Casimir inequalities for a spin-½ Heisenberg strip with three sites, one heptagon and one octagon per cell

Each cell n ∈ ℤ has spins aₙ, bₙ and cₙ of length ½ (ħ = 1), and

H = Σₙ [aₙ·bₙ + 2 aₙ·bₙ₊₁ + bₙ·cₙ + cₙ·aₙ₊₂].

Bound the ground-state energy per cell, e, in exact rationals by adding angular momenta.

Bounds and percentage ranges are rounded outwards (lower ends down, upper ends up). The gap and percentages come from the printed bounds.

Averaged over n, let x = ⟨aₙ·bₙ⟩, y = ⟨aₙ·bₙ₊₁⟩ and z = ⟨bₙ·cₙ + cₙ·aₙ₊₂⟩/2, so that e = x + 2y + 2z. A block here is two groups of spins, with one coupling inside each and one between them. The pairs in a group of total length A add up to [A(A + 1) − Σs(s + 1)]/2, and groups of lengths A ≥ B have a scalar product in [−B(A + 1), AB]. A block's lowest level, averaged over its images under the lattice's symmetries, is a linear inequality on the means, and a linear program combines these.

Single bonds give x ≥ −3/4, y ≥ −3/4 and z ≥ −3/4, so e ≥ −3/4 − 3/2 − 3/2 = −15/4 = −3.75.

Blocks of three spins:
- a₁·(b₁ + b₂) ≥ −½×(1 + 1), so x + y ≥ −1 (the last optimum had −3/2).
- b₁·(a₁ + c₁) ≥ −½×(1 + 1), so x + z ≥ −1 (was −3/2).
- b₂·(a₁ + c₂) ≥ −½×(1 + 1), so y + z ≥ −1 (was −3/2).
Then e = (1/2)(x + y) + (1/2)(x + z) + (3/2)(y + z) ≥ −1/2 − 1/2 − 3/2 = −5/2 = −2.5. An optimal point is x = −1/2, y = −1/2, z = −1/2.

Blocks of four spins:
- b₂·(a₁ + a₂ + c₂) ≥ −½×(3/2 + 1), so x + y + z ≥ −5/4 (was −3/2).
Then e = (x + y + z) + (y + z) ≥ −5/4 − 1 = −9/4 = −2.25. An optimal point is x = −1/4, y = −3/4, z = −1/4. Such blocks of five or six gain nothing in x, y and z alone.

Bring in the uncoupled p = ⟨cₙ·aₙ₊₁ + cₙ·bₙ₊₁⟩/2, q = ⟨aₙ·cₙ + cₙ·bₙ₊₂⟩/2, r = ⟨aₙ·aₙ₊₁ + bₙ·bₙ₊₁⟩/2 and t = ⟨aₙ·cₙ₊₁ + cₙ·bₙ₊₃⟩/2, which must cancel in the end:
- With a₁ + a₂ + c₂ of length ½ or 3/2, 3 b₂·(a₁ + a₂ + c₂) + a₁·a₂ + a₁·c₂ + a₂·c₂ is at least −9/4 − 3/4 = −3 or −15/4 + 3/4 = −3, so 3x + 3y + 3z + q + r + t ≥ −3.
- With a₁ + b₂ of length 0 or 1, −2 c₁·(a₁ + b₂) + a₁·b₂ is at least 0 − 3/4 = −3/4 or −1 + 1/4 = −3/4, so y − 2p − 2q ≥ −3/4.
- With b₁ + c₁ of length 0 or 1, −2 b₂·(b₁ + c₁) + b₁·c₁ is at least 0 − 3/4 = −3/4 or −1 + 1/4 = −3/4, so z − 2p − 2r ≥ −3/4.
- With c₁ + a₂ of length 0 or 1, −2 a₁·(c₁ + a₂) + c₁·a₂ is at least 0 − 3/4 = −3/4 or −1 + 1/4 = −3/4, so p − 2q − 2r ≥ −3/4.
- a₁·c₂ ≤ ½×½, so t ≤ 1/4.
Then e = (1/3)(3x + 3y + 3z + q + r + t) + (29/30)(y + z) + (1/30)(y − 2p − 2q) + (1/30)(z − 2p − 2r) + (2/15)(p − 2q − 2r) − (1/3)t ≥ −1 − 29/30 − 1/40 − 1/40 − 1/10 − 1/12 = −11/5 = −2.2. An optimal point is x = −1/5, y = −11/20, z = −9/20, p = −1/20, q = 3/20, r = 1/5, t = 1/4.

All two-group blocks of up to six among nine consecutive spins (ordered a₁, b₁, c₁, a₂, …), with 17 unknowns, give e ≥ −2.1905 from 14 inequalities, a separate certificate that is not printed. The uncoupled p, q, r and t were picked with hindsight, by trying subsets of the means in this program's certificate.

From above, take products of blocks in which two groups at full length are coupled to their least total spin. The projection theorem gives the moments, and a bond between blocks has their product. Periods of 1, 2 and 3 cells were searched.
- Single spins, repeated every cell: point a₁, c₁ up and b₁ down. Then x = −1/4, y = −1/4 and z = (−1/4 + 1/4)/2 = 0, so e ≤ −3/4 = −0.75.
- Pairs, repeated every cell: couple a₁ with b₂ to a singlet, so that ⟨a₁·b₂⟩ = −3/4; point c₁ up. Then x = 0, y = −3/4 and z = 0, so e ≤ −3/2 = −1.5.
- Up to five spins, repeated every two cells: couple a₁ with b₂ to a singlet, so that ⟨a₁·b₂⟩ = −3/4; couple c₂ + b₅ (spin 1) with a₄ + c₅ (spin 1) to a singlet, so that, for example, ⟨c₂·a₄⟩ = −1/2. Then x = 0, y = (−3/4 − 1/2)/2 = −5/8 and z = (−2×1/2 + 2×0)/4 = −1/4, so e ≤ −7/4 = −1.75.

Numerically, locally translation-invariant density matrices on 11 spins certify e ≥ −1.995 (0.9 s for the best cluster tried), and a matrix-product state of bond dimension 32 certifies e ≤ −1.907 (2 s). The gap between the rational bounds −2.1905 (from all two-group blocks) and −7/4 is 0.441, about 23% of |e| ≈ 1.907. By the numerical bounds, the rational lower bound's own error is 44 to 65% of that gap.

The matrix-product state has x = −0.139, y = −0.551, z = −0.333, p = −0.068, q = 0.078, r = 0.088 and t = 0.185 (uncertified). Its excess over −11/5, which includes its own error, is the sum of each inequality's slack times its multiplier:

inequality | slack | multiplier | product
3x + 3y + 3z + q + r + t ≥ −3 | 0.282 | 1/3 | 0.094
y + z ≥ −1 | 0.116 | 29/30 | 0.112
y − 2p − 2q ≥ −3/4 | 0.179 | 1/30 | 0.006
z − 2p − 2r ≥ −3/4 | 0.377 | 1/30 | 0.013
p − 2q − 2r ≥ −3/4 | 0.350 | 2/15 | 0.047
t ≤ 1/4 | 0.065 | 1/3 | 0.022

These products, from the rounded means, add up to 0.294.

With coupling J on the x and z bonds, e = Jx + 2y + 2Jz. Keep to coupled pairs. Other blocks then matter too:
- c₁·(b₁ + a₃) ≥ −½×(1 + 1), so z ≥ −1/2.

J | optimal x, y, z | e ≥
0 to 1 | −1/4, −3/4, −1/4 | −3/2 − (3/4)J
1 to 2 | −1/4, −1/2, −1/2 | −1 − (5/4)J
2 to 8 | −1/2, −1/4, −1/2 | −1/2 − (3/2)J